Proving Temple's hypothesis for ¹A₁, ³T₂ and ¹T₂ in He₄H⁷⁺ (centred tetrahedron, R = 2.5 bohr)

Two electrons move in the continuum around fixed nuclei: He(1), He(2), He(3) and He(4) form a regular tetrahedron, at a distance R from H at its centre, where R = 2.5. In atomic units Ĥ = h₁ + h₂ + 1/r₁₂, with h = −∇²/2 − 1/r_H − 2/r_He(1) − 2/r_He(2) − 2/r_He(3) − 2/r_He(4). Energies omit the nuclear repulsion, 4·2/2.5 + 6·4/4.082 ≈ 9.079. The point group is Td, with H at (0, 0, 0) and He(1) at (1.44, 1.44, 1.44) and the others placed by symmetry. In each of the sectors ¹A₁ (totally symmetric), ³T₂ (transforming like z) and ¹T₂, the levels are E₀ ≤ E₁ ≤ …, with each multiplet counted once. How much repulsion must a bound on E₁ keep for Temple's inequality to bound E₀?

Bounds are rounded outwards (lower ones and ρ down, upper ones up). Gaps and widths come from the printed numbers, and the gaps are rounded up.

For a normalized ψ of K symmetrized correlated Gaussians, λ = ⟨Ĥ⟩ is an upper bound and r = (Ĥ − λ)ψ is the residual. If λ < ρ ≤ E₁, then (Ĥ − E₀)(Ĥ − ρ) ≥ 0, which gives Temple's E₀ ≥ λ − ‖r‖²/(ρ − λ). Even with half its kinetic energy, h is certified to stay above −9.1. So with T the electrons' kinetic energy and any s > 0, Ĥ + c ≥ (T + s)/2 for c = 18.2 + s/2. Dividing the product by Ĥ + c discounts the residual's short wavelengths, and gives the weighted bound E₀ ≥ λ − μ(ρ + c)/(ρ − λ) for a certified μ ≥ 2⟨r|(T + s)⁻¹|r⟩. Both norms are rounded up far enough to cover the rounding of λ.

The states of h below −1.84 are counted by the eigenvalues above 1 of its Birman–Schwinger kernel. Expanding that in 1925 Sturmians, with a bound on the rest, shows that eigenvalue number 22 is at most 0.986, so there are only 21: 4×a₁ + 4×t₂ + e + t₁. Gaussian orbitals |i⟩ approximate those. Bounds on their residuals prove h ≥ Σ eᵢ|i⟩⟨i| − 1.84(1 − P), where P projects on all 21. These are the main ones used below, with their radius about the centre of charge, their mean inverse distance from each kind of centre (which shows where they sit) and their e:

orbital | √⟨r²⟩ | ⟨1/r_H⟩ | ⟨1/r_He(1)⟩ | e
1a₁ | 2.28 | 0.58 | 0.60 | −3.992
1t₂ | 2.54 | 0.42 | 0.68 | −3.891
2a₁ | 1.75 | 1.11 | 0.50 | −3.411
2t₂ | 2.21 | 0.56 | 0.40 | −2.657
3a₁ | 2.8 | 0.57 | 0.36 | −2.258
3t₂ | 2.9 | 0.46 | 0.36 | −2.112

Without repulsion a configuration has its bare energy, the sum of its e. A state with an electron outside P is only known to lie above −3.992 − 1.84 = −5.832, a ceiling on every bound from these orbitals. Bazley's projection restores part of the repulsion: by Cauchy–Schwarz, 1/r₁₂ is at least the operator that is (Q r₁₂ Q)⁻¹ on a set Q of configurations and 0 elsewhere, so that replacement lowers every level. A bound is set either by an eigenvalue of the matrix inside Q or by something left outside. Q starts from the lowest two configurations. Each later step adds the lowest one outside if that holds the bound down, and otherwise the one that gains most at that step. The first few give a certificate: with their bare energies D on a diagonal and a rounded matrix M ≥ Q r₁₂ Q, completing squares in D + M⁻¹ − x leaves as many negative ones as there are eigenvalues below x. That is done with the exact M⁻¹ and shown rounded, without terms under 0.0005, and rounding M and x can leave it a little below the table's row for the same configurations. The conclusions use each table's last row, and not these short certificates. Each table also shows how far below λ the two bounds on E₀ fall with that ρ, rounded up.

¹A₁ has 4·5/2 (a₁⊗a₁) + 4·5/2 (t₂⊗t₂) + 1·2/2 (e⊗e) + 1·2/2 (t₁⊗t₁) = 22 configurations. With K = 128 (120 s), λ = −7.648574, ‖r‖² = 0.106, s = 5, c = 20.7 and μ = 5.07×10⁻⁶.

added to Q | its bare energy | ρ set by | ρ | ρ − λ | Temple gap | weighted gap
nothing |  | (1t₂)² | −7.782 | −0.133426 | no bound | no bound
(1a₁)² | −3.992 − 3.992 = −7.984 | Q's matrix | −7.648 | 0.000574 | 185 | 0.115286
(1t₂)² | −3.891 − 3.891 = −7.782 | 1a₁ 2a₁ | −7.403 | 0.245574 | 0.432 | 0.000275
1a₁ 2a₁ | −3.992 − 3.411 = −7.403 | Q's matrix | −7.104 | 0.544574 | 0.195 | 0.000127
(2a₁)² | −3.411 − 3.411 = −6.822 | Q's matrix | −7.089 | 0.559574 | 0.190 | 0.000124
(2t₂)² | −2.657 − 2.657 = −5.314 | Q's matrix | −7.085 | 0.563574 | 0.189 | 0.000123
1t₂ 3t₂ | −3.891 − 2.112 = −6.003 | Q's matrix | −7.081 | 0.567574 | 0.187 | 0.000122
all 22 |  | Q's matrix | −7.071 | 0.577574 | 0.184 | 0.000120

In this order it takes one configuration to lift ρ above λ. For the first three, with x = −7.104:

rows of M | rows of M⁻¹, to four decimals | diagonal of D + M⁻¹ − x
2.971  −1.045  0.491 | 0.4204  0.2312  −0.0149 | −0.4596
−1.045  1.853  −0.729 | 0.2312  0.7357  0.1669 | 0.0577
0.491  −0.729  2.533 | −0.0149  0.1669  0.4457 | 0.1467

The quadratic form is about −0.460(v₁ − 0.503v₂ + 0.033v₃)² + 0.174(v₂ + 0.916v₃)² + 0.0012v₃². Outside Q nothing is below (2a₁)² at −6.822, so E₁ ≥ −7.104.

³T₂ has 4·4 (a₁⊗t₂) + 4·3/2 (t₂⊗t₂) + 4·1 (t₂⊗e) + 4·1 (t₂⊗t₁) + 1·1 (e⊗t₁) = 31 configurations. With K = 128 (43 s), λ = −7.601050, ‖r‖² = 0.108, s = 5, c = 20.7 and μ = 5.95×10⁻⁶.

added to Q | its bare energy | ρ set by | ρ | ρ − λ | Temple gap | weighted gap
nothing |  | 1t₂ 2a₁ | −7.302 | 0.299050 | 0.362 | 0.000267
1a₁ 1t₂ | −3.992 − 3.891 = −7.883 | 1t₂ 2a₁ | −7.302 | 0.299050 | 0.362 | 0.000267
1t₂ 2a₁ | −3.891 − 3.411 = −7.302 | Q's matrix | −6.958 | 0.643050 | 0.168 | 0.000128
2a₁ 3t₂ | −3.411 − 2.112 = −5.523 | Q's matrix | −6.954 | 0.647050 | 0.167 | 0.000127
2a₁ 2t₂ | −3.411 − 2.657 = −6.068 | Q's matrix | −6.951 | 0.650050 | 0.167 | 0.000126
1t₂ 2t₂ | −3.891 − 2.657 = −6.548 | Q's matrix | −6.948 | 0.653050 | 0.166 | 0.000126
1t₂ 3t₂ | −3.891 − 2.112 = −6.003 | Q's matrix | −6.945 | 0.656050 | 0.165 | 0.000125
all 31 |  | Q's matrix | −6.941 | 0.660050 | 0.164 | 0.000125

Dropping the repulsion already gives ρ > λ. For the first three, with x = −6.955:

rows of M | rows of M⁻¹, to four decimals | diagonal of D + M⁻¹ − x
3.76  −0.59  −0.02 | 0.2745  0.0543  0.0081 | −0.6535
−0.59  3.04  −0.38 | 0.0543  0.3446  0.0407 | −0.0024
−0.02  −0.38  3.24 | 0.0081  0.0407  0.3135 | 1.7455

The quadratic form is about 1.745(v₃ + 0.005v₁ + 0.023v₂)² − 0.654(v₁ − 0.083v₂)² + 0.0011v₂². Outside Q nothing is below 1a₁ 2t₂ at −6.649, so E₁ ≥ −6.955, against the table's −6.954.

¹T₂ has 4·4 (a₁⊗t₂) + 4·5/2 (t₂⊗t₂) + 4·1 (t₂⊗e) + 4·1 (t₂⊗t₁) + 1·1 (e⊗t₁) + 1·2/2 (t₁⊗t₁) = 36 configurations. With K = 128 (41 s), λ = −7.565120, ‖r‖² = 0.120, s = 5, c = 20.7 and μ = 6.72×10⁻⁶.

added to Q | its bare energy | ρ set by | ρ | ρ − λ | Temple gap | weighted gap
nothing |  | (1t₂)² | −7.782 | −0.216880 | no bound | no bound
1a₁ 1t₂ | −3.992 − 3.891 = −7.883 | Q's matrix | −7.490 | 0.075120 | 1.60 | 0.001182
(1t₂)² | −3.891 − 3.891 = −7.782 | 1t₂ 2a₁ | −7.302 | 0.263120 | 0.457 | 0.000343
1t₂ 2a₁ | −3.891 − 3.411 = −7.302 | Q's matrix | −7.089 | 0.476120 | 0.253 | 0.000193
1t₂ 3a₁ | −3.891 − 2.258 = −6.149 | Q's matrix | −7.087 | 0.478120 | 0.251 | 0.000192
1t₂ 3t₂ | −3.891 − 2.112 = −6.003 | Q's matrix | −7.085 | 0.480120 | 0.250 | 0.000191
1a₁ 3t₂ | −3.992 − 2.112 = −6.104 | Q's matrix | −7.083 | 0.482120 | 0.249 | 0.000190
all 36 |  | Q's matrix | −7.072 | 0.493120 | 0.244 | 0.000186

In this order it takes one configuration to lift ρ above λ. For the first three, with x = −7.092:

rows of M | rows of M⁻¹, to four decimals | diagonal of D + M⁻¹ − x
2.55  −1.32  −0.01 | 0.5467  0.2980  0.0727 | −0.2443
−1.32  2.58  −0.65 | 0.2980  0.5747  0.1374 | −0.1153
−0.01  −0.65  2.74 | 0.0727  0.1374  0.3978 | 0.1878

The quadratic form is about −0.244(v₁ − 1.220v₂ − 0.298v₃)² + 0.248(v₂ + 0.911v₃)² + 0.0036v₃². Outside Q nothing is below 1a₁ 2t₂ at −6.649, so E₁ ≥ −7.092, against the table's −7.089.

Below, E₀ is enclosed by λ and the smallest gap. Separate Ritz calculations bound E₁ from above. The width of E₀'s enclosure is given relative to the ionization energy (the ion's ground energy, from a separate trial function, less this level's upper bound: −3.990 + 7.648 = 3.658 for ¹A₁, −3.990 + 7.601 = 3.611 for ³T₂, −3.990 + 7.565 = 3.575 for ¹T₂).

sector | leading configurations of E₀ → E₁ (uncertified) | E₀ | width | E₁ | E₁ − E₀
¹A₁ | (1a₁)² (83%) → 1a₁ 2a₁ (58%) | [−7.648694, −7.648574] | 0.0033% | [−7.071, −7.029] | [0.577, 0.620]
³T₂ | 1a₁ 1t₂ (99%) → 1t₂ 2a₁ (98%) | [−7.601175, −7.601050] | 0.0035% | [−6.941, −6.926] | [0.660, 0.676]
¹T₂ | 1a₁ 1t₂ (57%) → 1t₂ 2a₁ (58%) | [−7.565306, −7.565120] | 0.0052% | [−7.072, −7.026] | [0.493, 0.540]

The lowest triplet is ³T₂, as the same methods give ³T₁ ≥ −7.527, ³A₁ ≥ −7.026, ³E ≥ −6.218 and at least −5.832 in every other sector.